A particle in a convex octagon

The vertices are A(0, 0), B(2, 0), C(6, 1), D(7, 4), E(7, 6), F(4, 6), G(2, 5) and H(0, 1). Bound the lowest eigenvalue λ of the continuum −∇² with hard walls.

Bounds are rounded outwards (lower ones down, upper ones up), and mean energies are rounded up. Gaps and errors come from the printed bounds.

Each side has a linear function d that vanishes on it, and a point's distance from it is d/|∇d|.

side | function | length | value at (4, 3) | length/distance
AB | d₁ = y | 2 | 3 | 2/3
BC | d₂ = 4y + 2 − x | √17 | 10 | 17/10
CD | d₃ = y + 17 − 3x | √10 | 8 | 5/4
DE | d₄ = 7 − x | 2 | 3 | 2/3
EF | d₅ = 6 − y | 3 | 3 | 1
FG | d₆ = x + 8 − 2y | √5 | 6 | 5/6
GH | d₇ = 2x + 1 − y | 2√5 | 6 | 5/3
HA | d₈ = x | 1 | 4 | 1/4

The area is S = 30.5, the perimeter P = 21.994, and the last column adds up to Q = 8.0333. As 5d₂ + 2d₃ + 11d₆ = 132, the inradius is R ≤ 132/(5√17 + 2√10 + 11√5) ≤ 2.562. With j = 2.4048255… the first zero of J₀, the classical inequalities for convex regions give:

name | inequality | bound
Hersch | λ ≥ (π/2R)² | 0.3759
Makai | λ ≥ (πP/4S)² | 0.3207
Faber–Krahn | λ ≥ πj²/S | 0.5956
Pólya–Szegő | λ ≤ j²Q/2S | 0.7617
Pólya | λ ≤ (πP/2S)² | 1.284

Next, |∇ψ|² = (∂yψ)² + (∂xψ)². The longest chords in these directions are (11/2)×(0, 1) (between F and (4, 1/2)) and 6×(1, 0) (between H and C). On a chord t×v, the squared derivative along v costs at least π²/t², so λ ≥ π²(4/121 + 1/36) ≥ 0.6004.

Barta's bound is the infimum of −∇²φ/φ for a positive φ. With φ = d₁^0.4 d₂^0.6 d₃^0.6 d₄^0.4 d₅^0.7 d₆^0.3 d₇^0.7 d₈^0.3 that ratio is

0.24/d₁² + 4.08/d₂² + 2.4/d₃² + 0.24/d₄² + 0.21/d₅² + 1.05/d₆² + 1.05/d₇² + 0.21/d₈² − 1.92/(d₁d₂) − 0.48/(d₁d₃) + 0.56/(d₁d₅) + 0.48/(d₁d₆) + 0.56/(d₁d₇) − 5.04/(d₂d₃) − 0.48/(d₂d₄) + 3.36/(d₂d₅) + 3.24/(d₂d₆) + 5.04/(d₂d₇) + 0.36/(d₂d₈) − 1.44/(d₃d₄) + 0.84/(d₃d₅) + 1.8/(d₃d₆) + 5.88/(d₃d₇) + 1.08/(d₃d₈) + 0.24/(d₄d₆) + 1.12/(d₄d₇) + 0.24/(d₄d₈) − 0.84/(d₅d₆) − 0.98/(d₅d₇) − 1.68/(d₆d₇) − 0.18/(d₆d₈) − 0.84/(d₇d₈).

Exact Bernstein coefficients on 22 triangles show it to be at least 0.51. At (2.7, 4.7), where d = (4.7, 18.1, 13.6, 4.3, 1.3, 1.3, 1.7, 2.7), it is 0.5125. This bound is below Faber–Krahn's.

Crouzeix–Raviart elements prove λ₂ ≥ 1.39, so Temple's bound is mean − variance/(1.39 − mean). The trial states are d₁d₂d₃d₄d₅d₆d₇d₈ times a polynomial. The mean energy and variance below belong to the polynomial that is best for Temple, and Rayleigh's upper bound has its own.

degree | terms | mean | variance | Temple | Rayleigh | gap/Rayleigh | time
0 | 1 | 0.7673 | 0.512 | no bound | 0.7673 | – | 6 ms
1 | 3 | 0.7677 | 0.512 | no bound | 0.7671 | – | 7 ms
2 | 6 | 0.7362 | 0.38298 | 0.1504 | 0.7069 | 79% | 9 ms
4 | 15 | 0.7357 | 0.2662 | 0.3288 | 0.6923 | 53% | 10 ms
6 | 28 | 0.7352 | 0.19635 | 0.4353 | 0.6882 | 37% | 20 ms
8 | 45 | 0.7314 | 0.1607 | 0.4873 | 0.6868 | 29% | 40 ms

Lehmann–Goerisch with 1056 quintic finite-element functions gives 0.6853488 ≤ λ ≤ 0.6853493. Measured from the latter, Temple's error at degree 8 is about 140 times Rayleigh's. At B, with 166.0°, ψ grows as r^1.08, but these polynomials as r².